Quantum energy of scalar vibrations on a three-dimensional net with coordination 4, 5 and 7 at T = 1/4

The infinite net has sites A, B and C in each cell (r₁,r₂,r₃). The bonds are A–A(0,0,1), A–A(0,1,1), A–B(−1,0,0), A–C, A–C(0,0,−1), B–B(0,1,0), B–C, C–C(0,1,0) and their translates, where a bare letter means cell 0. Each site has one displacement u, with mass 4 on A and 1 on B, C. Bonds have energy ½κ(u − u′)², with κ = 1 on every bond. With ħ and Boltzmann's constant 1, bound W, the excess of the quantum over the classical mean energy per mode.

Bounds are rounded outwards (lower ones down, upper ones up), and the gaps between them come from the printed numbers.

W is the mean of g = T(y coth y − 1), y = 2√x, over the eigenvalues x = ω² of D, the matrix of force constants with each row divided by the mass of its site. As a sum of 2Tx/(x + ν²) over Matsubara frequencies ν, g(x) has derivatives of alternating sign. The absolute entries of D map the site weights (1, 3, 5) to (6, 24, 40), at most 8 times as much, so x ≤ 8.

Site A has four springs to mass 4 and three springs to mass 1, so Dᵢᵢ = 7/4 and (D²)ᵢᵢ = (7/4)² + 4×1/16 + 3×1/4 = 65/16.
Site B has one spring to mass 4 and three springs to mass 1, so Dᵢᵢ = 4 and (D²)ᵢᵢ = 4² + 1/4 + 3×1 = 77/4.
Site C has two springs to mass 4 and three springs to mass 1, so Dᵢᵢ = 5 and (D²)ᵢᵢ = 5² + 2×1/4 + 3×1 = 57/2.

For k = 0, 1, …, the moments mₖ = ⟨xᵏ⟩ begin 1, 43/12, 829/48, 18607/192, 151567/256, 11724943/3072. The means of (8 − x)xᵏ begin 53/12, 547/48, 7921/192, 140723/768, 2825489/3072, 61418479/12288.

A Gauss, Radau or Lobatto rule replaces the spectrum by a few weighted nodes with the same moments up to order K, fixing none, one or both ends of x's range as nodes. The others are the roots of a polynomial that is orthogonal under the weight which vanishes at those ends. The rule integrates a Hermite interpolant of g, whose remainder has one sign, so rules with a node at 0 give lower bounds and the others upper bounds.
K = 1: Lobatto gives (53/96) g(0) + (43/96) g(8), so W ≥ 0.521.
   Gauss gives g(43/12), so W ≤ 0.698.
K = 2: Radau gives (638/2487) g(0) + 0.7435 g(829/172), so W ≥ 0.630.
   Radau gives 0.8149 g(547/212) + (638/3447) g(8) ≈ 0.4529 + 0.2155, so W ≤ 0.669.
K = 3: Lobatto gives 0.1586 g(0) + 0.7187 g(3.620) + 0.12268 g(8) ≈ 0 + 0.5047 + 0.1428, so W ≥ 0.647.
   Gauss, from the roots of 232x² − 1834x + 2565, gives 0.5864 g(1.816) + 0.4136 g(6.090) ≈ 0.2521 + 0.4070, so W ≤ 0.660.
K = 4: Radau, from the roots of 45144x² − 412694x + 768167, gives 0.08985 g(0) + 0.60155 g(2.6019) + 0.308595 g(6.53983) ≈ 0 + 0.33631 + 0.31747, so W ≥ 0.6537.
   Radau, from the roots of 241208x² − 1562766x + 1779155, gives 0.464704 g(1.47365) + 0.462092 g(5.0053) + 0.0732036 g(8) ≈ 0.17031 + 0.40152 + 0.08523, so W ≤ 0.6571.
K = 5: Lobatto, from the roots of 5693296x² − 43087560x + 64443391, gives 0.05525 g(0) + 0.5110 g(2.052) + 0.3765 g(5.516) + 0.05723 g(8) ≈ 0 + 0.2406 + 0.3481 + 0.0666, so W ≥ 0.6553.
   Gauss, from the roots of 3313024x³ − 40736168x² + 138978610x − 115529105, gives 0.36679 g(1.2309) + 0.4396 g(4.023) + 0.1936 g(7.042) ≈ 0.11664 + 0.33125 + 0.20849, so W ≤ 0.6564.

Gaps are relative to the last row's midpoint, W ≈ 0.656, and some odd K are skipped.
K | W ≥ | W ≤ | gap/W
6 | 0.65589 | 0.65620 | 0.047%
7 | 0.65599 | 0.65610 | 0.017%
8 | 0.656041 | 0.656076 | 0.0053%
10 | 0.6560584 | 0.6560623 | 0.00059%
12 | 0.65606039 | 0.65606083 | 6.7×10⁻⁵%
These rules and 16 exact moments took 0.1 s. The Wigner–Kirkwood series begins 43/36 − 829/540 + 18607/5670 − 151567/18900 ≈ −5.079, with growing terms. Over a range of T, K = 8 gives:
T | W ≥ | W ≤
1 | 0.277407 | 0.277408
1/2 | 0.469667 | 0.469668
1/4 | 0.656041 | 0.656076
1/8 | 0.77456 | 0.77524
1/16 | 0.8359 | 0.8376

Taking diagonal elements on C alone, with moments 1, 5, 57/2, 699/4, 36039/32, 963287/128, …, bounds its kinetic energy per coordinate: 0.54722421 ≤ ⟨p²/2m⟩ ≤ 0.54722436, where classically it is 1/8.